Three charges: a lower bound from the local energy, built term by term

Particles 1, 2 and 3 move with masses 1, 1 and 1 and charges −1, −1 and 2, and their centre of mass is at rest. The distances of 1 and 2 from 3 are a and b, and from each other u. Throughout, ∇² stands for Σ∇ᵢ²/mᵢ and ∇f·∇g for Σ∇ᵢf·∇ᵢg/mᵢ, summed over the moving particles. E is the ground-state energy. In units with ħ = 1, in which the Coulomb energy of unit charges at unit distance is 1,
  H = −∇²/2 + V, with V = −2/a − 2/b + 1/u.
A large variational calculation gives E ≈ −1.47099 (computed), and the continuum starts at −1. The task is to prove a lower bound without a basis set.

The configurations are |a − b| ≤ u ≤ a + b. The cosines of the triangle's angles at 1, 2 and 3 are c₁ = (a² + u² − b²)/(2au), c₂ = (b² + u² − a²)/(2bu) and c = (a² + b² − u²)/(2ab). The lowest state is unique and has no nodes, so it is a function of a, b and u that is symmetric in a and b. With Δ = ∇²,
  |∇a|² = 2, |∇b|² = 2, |∇u|² = 2, ∇a·∇b = c, ∇a·∇u = c₁, ∇b·∇u = c₂, Δa = 4/a, Δb = 4/b, Δu = 4/u.

The local energy of φ = exp(−S) is
  W = Hφ/φ = V + ΔS/2 − |∇S|²/2.
For any state ψ of this form, integration by parts gives ⟨ψ|H − W|ψ⟩ = ∫|∇ψ − ψ∇φ/φ|²/2 ≥ 0, so E ≥ inf W (Barta's inequality). Here S must be finite inside the region. It may have cusps, but no kink across a surface, which would add a delta function to W. W is concave in the coefficients of S, so optimizing them is a convex problem with one constraint for each configuration, and only a few constraints are active. Adding a multiple of f to S changes W at the rate Δf/2 − ∇S·∇f. It can raise the best bound by at most its coefficient times the sum of these rates, weighted by the active constraints' Lagrange multipliers. Limits are for ε → 0⁺. Where W diverges, the constraint is that its leading coefficient is not negative, and the rates are those of that coefficient. The rates use the printed coefficients. Multipliers and optimized values are only computed. The multipliers add up to 1, apart from those where W diverges, and negligible ones are left out. “Proved” means that W ≥ the bound, with its denominators cleared, was verified rigorously for all configurations by Bernstein subdivision. Proved bounds are rounded down, and the gaps and their percentages come from the bounds and E as printed.

Start with S = α(a + b) + βu, for which
  W = 2(α − 1)/a + 2(α − 1)/b + (2β + 1)/u − 2α² − β² − α²c − αβc₁ − αβc₂.
With β = 0 and α = 1, E ≥ −3 is proved, which leaves a gap of 1.5 to the computed E.
At the optimum, the active constraints are:
  (1) a = 1/ε + 2, b = 2, u = 1/ε (particle 1 far away, in line on the same side of 3): W → −3α² − β² + α − 1, multiplier 1
  (2) a = 2 + ε, b = ε, u = 2 (particle 2 at 3, in line on the same side of 3): εW → 2α − 2, multiplier 2.5
Constraint (1) lies on a = 1/ε + b, u = 1/ε, where
  W → 2(α − 1)/b − (1.5α + 0.5β)² − 3(α − β)²/4.

Each new term comes from a scan of simple ones, with constants sized from the variational wave function. Every candidate in turn is added, with all the coefficients roughly optimized, and one is picked by how much of the gap it closes, with a penalty for a long Δf. The other candidates shown are sampled afterwards, favouring those that gain, but leaving out any that beat it or nearly tie. Pairs of the candidates shown are tried too, though some may be skipped. A pair is kept only if it looks clearly better than those tried that include the term picked and have no tiny coefficient. The search also tries dropping a term that it added earlier, or changing any constant in it. These tries are reported only when they are adopted.

Round 1. About 110 candidates are tried for a term γf, including these:
  f = u², Δf = 12. It makes ε²W → −4γ² at a = 1/ε + 2, b = 2, u = 1/ε, so γ = 0.
  f = ln(0.5 + a) + ln(0.5 + b), Δf = 4/(a(0.5 + a)) − 2/(0.5 + a)² + 4/(b(0.5 + b)) − 2/(0.5 + b)².
  f = (a − u)²/(2 + a + u)³ + (b − u)²/(2 + b + u)³.
  f = ab/(a + b), Δf = 2(2a⁴ + a³b + ab³ − abu² + 2b⁴)/(ab(a + b)³).
  f = ln(5 + a) + ln(5 + b), Δf = 4/(a(5 + a)) − 2/(5 + a)² + 4/(b(5 + b)) − 2/(5 + b)².
The rates are left out, because not all their weighted sums are reliable.
With all the coefficients optimized again:
  f | best γ | bound
  ln(0.5 + a) + ln(0.5 + b) | 0.70 | −2.12
  (a − u)²/(2 + a + u)³ + (b − u)²/(2 + b + u)³ | no gain (meaning under about 1% of what is left to gain)
  ab/(a + b) | 0.28 | −2.41
  ln(5 + a) + ln(5 + b) | 6.8 | −1.91
Keep ln(5 + a) + ln(5 + b), so that S = α(a + b) + βu + γ(ln(5 + a) + ln(5 + b)).
With γ = 7, β = 0.3 and α = −0.28, E ≥ −1.92 is proved, which leaves a gap of 0.45.
At the optimum, the active constraints are:
  (1) a = 2.52, b = 0.56, u = 2.18 (47° apart as seen from 3): multiplier 0.92
  (2) a = 1/ε + 0.55, b = 0.55, u = 1/ε + 1.1 (particle 1 far away, in line on opposite sides of 3): multiplier 0.08
Constraint (2) lies on a = 1/ε + 0.5ℓ, b = 0.5ℓ, u = 1/ε + ℓ for some ℓ, where
  W → 4(α − 1)/ℓ + 4γ/(ℓ(5 + 0.5ℓ)) − γ/(5 + 0.5ℓ)² − (0.5α + 0.5β − 0.5γ/(5 + 0.5ℓ))² − 3(α + β + γ/(5 + 0.5ℓ))²/4.

Round 2. About 110 candidates are tried for a term δf, including these:
  f = b²/(5 + a + u)² + a²/(5 + b + u)².
  f = b²/(a + u) + a²/(b + u), Δf = 12/(a + u) − 4b²/(a(a + u)²) − 4b²/(u(a + u)²) − 4b(c + c₂)/(a + u)² + 4b²(2 + c₁)/(a + u)³ + 12/(b + u) − 4a²/(b(b + u)²) − 4a²/(u(b + u)²) − 4a(c + c₁)/(b + u)² + 4a²(2 + c₂)/(b + u)³.
  f = u²/(1 + u), Δf = 12/(1 + u) − 12u/(1 + u)² + 4u²/(1 + u)³.
  f = ln(0.5 + a) + ln(0.5 + b).
  f = au/(2 + a + b + u) + bu/(2 + a + b + u).
With all the coefficients optimized again:
  f | rates at (1), (2) | weighted sum | best δ | bound
  b²/(5 + a + u)² + a²/(5 + b + u)² | −0.11, 0 | −0.10 | −2.8 | −1.75
  b²/(a + u) + a²/(b + u) | −2.7, 2.7 | −2.3 | −0.13 | −1.74
  u²/(1 + u) | 0.24, −1.3 | 0.12 | 0.91 | −1.89
  ln(0.5 + a) + ln(0.5 + b) | −0.23, 0.13 | −0.20 | −0.13 | −1.88
  au/(2 + a + b + u) + bu/(2 + a + b + u) | −0.14, 0.26 | −0.11 | −0.96 | −1.81
Keep b²/(a + u) + a²/(b + u), so that S = α(a + b) + βu + γ(ln(5 + a) + ln(5 + b)) + δ(b²/(a + u) + a²/(b + u)).
With δ = −0.13, γ = 1.6, β = 0.2 and α = 0.63, E ≥ −1.75 is proved, which leaves a gap of 0.28.
At the optimum, the active constraints are:
  (1) a = 2.32, b = 0.74, u = 2.16 (68° apart as seen from 3): multiplier 1
  (2) a = 0.5ε, b = 0.5ε, u = ε (both at 3, in line on opposite sides of 3): εW → 8α + 2β + 8γ/5 + 68δ/9 − 7, multiplier 0.054

Round 3. About 110 candidates are tried for a term ηf, including these:
  f = a²/(0.5 + a) + b²/(0.5 + b), Δf = 12/(0.5 + a) − 12a/(0.5 + a)² + 4a²/(0.5 + a)³ + 12/(0.5 + b) − 12b/(0.5 + b)² + 4b²/(0.5 + b)³.
  f = (a − u)²/(5 + a + u)³ + (b − u)²/(5 + b + u)³.
  f = ln(3 + a − b + u) + ln(3 − a + b + u).
  f = ln(1 + a + b), Δf = 4/(a(1 + a + b)) + 4/(b(1 + a + b)) − 2(2 + c)/(1 + a + b)².
  f = (b − u)²/(5 + a)² + (a − u)²/(5 + b)².
  f = (b − u)²/(0.5 + a)² + (a − u)²/(0.5 + b)².
One more from the sample is left out, because its weighted sum of rates is unreliable.
With all the coefficients optimized again:
  f | rates at (1), (2) | weighted sum | best η | bound
  a²/(0.5 + a) + b²/(0.5 + b) | −0.24, 0 | −0.24 | −0.053 | −1.736
  (a − u)²/(5 + a + u)³ + (b − u)²/(5 + b + u)³ | 0.0069, 0 | 0.0069 | 10 | −1.673
  ln(3 + a − b + u) + ln(3 − a + b + u) | −0.0827, 1.33 | −0.011 | no gain
  ln(1 + a + b) | −0.26, 8 | 0.17 | 0.083 | −1.728
  (b − u)²/(5 + a)² + (a − u)²/(5 + b)² | 0.096, 0 | 0.096 | 1.3 | −1.627
  (b − u)²/(0.5 + a)² + (a − u)²/(0.5 + b)² | 1.6, 0 | 1.6 | 0.032 | −1.708
Keep (b − u)²/(5 + a)² + (a − u)²/(5 + b)², so that S = α(a + b) + βu + γ(ln(5 + a) + ln(5 + b)) + δ(b²/(a + u) + a²/(b + u)) + η((b − u)²/(5 + a)² + (a − u)²/(5 + b)²).
With η = 1.3, δ = −0.16, γ = 2.3, β = 0.03 and α = 0.57, E ≥ −1.635 is proved, which leaves a gap of 0.16.
At the optimum, the active constraints are:
  (1) a = 1.59, b = 0.71, u = 1.61 (79° apart as seen from 3): multiplier 0.57
  (2) a = 4.7, b = 1.4, u = 3.3 (in line on the same side of 3): multiplier 0.27
  (3) a = 2.655, b = 0.415, u = 3.07 (in line on opposite sides of 3): multiplier 0.16

Round 4. About 90 candidates are tried for a term ζf, including these:
  f = (a − b)²/(10 + u), Δf = 8(a − b)/(a(10 + u)) − 8(a − b)/(b(10 + u)) + 4(2 − c)/(10 + u) − 4(a − b)²/(u(10 + u)²) + 4(a − b)(c₂ − c₁)/(10 + u)² + 4(a − b)²/(10 + u)³.
  f = abu/(2 + a + b + u)³.
  f = (a − b)²/(1 + u), Δf = 8(a − b)/(a(1 + u)) − 8(a − b)/(b(1 + u)) + 4(2 − c)/(1 + u) − 4(a − b)²/(u(1 + u)²) + 4(a − b)(c₂ − c₁)/(1 + u)² + 4(a − b)²/(1 + u)³.
  f = u². It makes ε²W → −4ζ² at a = 1/ε + 2, b = 2, u = 1/ε, so ζ = 0.
  f = ln(20 + u²), Δf = 12/(20 + u²) − 8u²/(20 + u²)².
  f = ln(10 + a² + b²), Δf = 4(60 + 3a² + 3b² + u²)/(10 + a² + b²)².
With all the coefficients optimized again:
  f | rates at (1), (2), (3) | weighted sum | best ζ | bound
  (a − b)²/(10 + u) | 0.11, −0.42, −0.48 | −0.13 | −0.055 | −1.621
  abu/(2 + a + b + u)³ | −0.0073, −0.010, 0.030 | −0.0021 | −4.3 | −1.622
  (a − b)²/(1 + u) | 0.44, −1.8, −1.1 | −0.41 | −0.10 | −1.589
  ln(20 + u²) | 0.075, 0.16, −0.27 | 0.043 | 1.3 | −1.606
  ln(10 + a² + b²) | 0.20, −0.57, 0.40 | 0.024 | no gain
Keep (a − b)²/(1 + u), so that S = α(a + b) + βu + γ(ln(5 + a) + ln(5 + b)) + δ(b²/(a + u) + a²/(b + u)) + η((b − u)²/(5 + a)² + (a − u)²/(5 + b)²) + ζ(a − b)²/(1 + u).
With ζ = −0.1, η = 1.2, δ = −0.06, γ = 2.16, β = 0.06 and α = 0.523, E ≥ −1.593 is proved, which leaves a gap of 0.12.
At the optimum, the active constraints are:
  (1) a = 2.43, b = 1.17, u = 1.94 (52° apart as seen from 3): multiplier 0.63
  (2) a = 1.81, b = 0.39, u = 2.2 (in line on opposite sides of 3): multiplier 0.24
  (3) a = 1.69, b = 0.86, u = 1.67 (74° apart as seen from 3): multiplier 0.11
  (4) a = 4.3, b = 1.4, u = 2.9 (in line on the same side of 3): multiplier 0.02
  (5) a = 1.02ε, b = 0.02ε, u = 1.04ε (both at 3, in line on opposite sides of 3): the coefficient of 1/ε in W, multiplier 0.0015

Round 5. About 70 candidates are tried for a term κf, including these:
  f = ln(10 + u²), Δf = 12/(10 + u²) − 8u²/(10 + u²)².
  f = u²/(a + b), Δf = 12/(a + b) − 4u²/(a(a + b)²) − 4u²/(b(a + b)²) − 4u(c₁ + c₂)/(a + b)² + 4u²(2 + c)/(a + b)³.
  f = ln(5 + a² + b² + u²), Δf = 12(15 + 2a² + 2b² + 2u²)/(5 + a² + b² + u²)².
  f = (b − u)/(5 + a) + (a − u)/(5 + b), Δf = 4/(b(5 + a)) − 4/(u(5 + a)) − 4(b − u)/(a(5 + a)²) + 2(c₁ − c)/(5 + a)² + 4(b − u)/(5 + a)³ + 4/(a(5 + b)) − 4/(u(5 + b)) − 4(a − u)/(b(5 + b)²) + 2(c₂ − c)/(5 + b)² + 4(a − u)/(5 + b)³.
  f = u/(10 + a + b), Δf = 4/(u(10 + a + b)) − 2(c₁ + c₂)/(10 + a + b)² − 4u/(a(10 + a + b)²) − 4u/(b(10 + a + b)²) + 4u(2 + c)/(10 + a + b)³.
  f = ln(50 + a² + b² + u²), Δf = 24(75 + a² + b² + u²)/(50 + a² + b² + u²)².
With all the coefficients optimized again:
  f | rates at (1), (2), (3), (4), (5) | weighted sum | best κ | bound
  ln(10 + u²) | 0.17, −0.28, 0.11, 0.27, 0 | 0.057 | 1.0 | −1.562
  u²/(a + b) | 1.7, −6.4, 1.2, 2.2, −98 | −0.44 | −0.013 | −1.587
  ln(5 + a² + b² + u²) | −0.23, 0.18, 0.12, −0.36, 0 | −0.096 | no gain
  (b − u)/(5 + a) + (a − u)/(5 + b) | −0.40, 1.2, −0.093, −0.64, 20 | 0.043 | 0.39 | −1.578
  u/(10 + a + b) | 0.0447, −0.164, 0.00729, 0.0903, 0.192 | −0.0083 | −0.89 | −1.583
  ln(50 + a² + b² + u²) | −0.012, 0.090, 0.072, −0.12, 0 | 0.020 | 0.73 | −1.580
Keep ln(10 + u²), so that S = α(a + b) + βu + γ(ln(5 + a) + ln(5 + b)) + δ(b²/(a + u) + a²/(b + u)) + η((b − u)²/(5 + a)² + (a − u)²/(5 + b)²) + ζ(a − b)²/(1 + u) + κ ln(10 + u²).
With κ = 1, ζ = −0.12, η = 1.1, δ = −0.03, γ = 3, β = −0.24 and α = 0.374, E ≥ −1.566 is proved, which leaves a gap of 0.095.

In all, S = 0.374(a + b) − 0.24u + 3(ln(5 + a) + ln(5 + b)) − 0.03(b²/(a + u) + a²/(b + u)) + 1.1((b − u)²/(5 + a)² + (a − u)²/(5 + b)²) − 0.12(a − b)²/(1 + u) + ln(10 + u²)
gives E ≥ −1.566. The gap is 6.2% of the first one, and 20% of the binding energy. Optimized, all the terms give −1.562, and leaving out one that was added earlier would give:
  without ln(5 + a) + ln(5 + b): −2.24
  without b²/(a + u) + a²/(b + u): −1.579
  without (b − u)²/(5 + a)² + (a − u)²/(5 + b)²: −1.68
  without (a − b)²/(1 + u): −1.610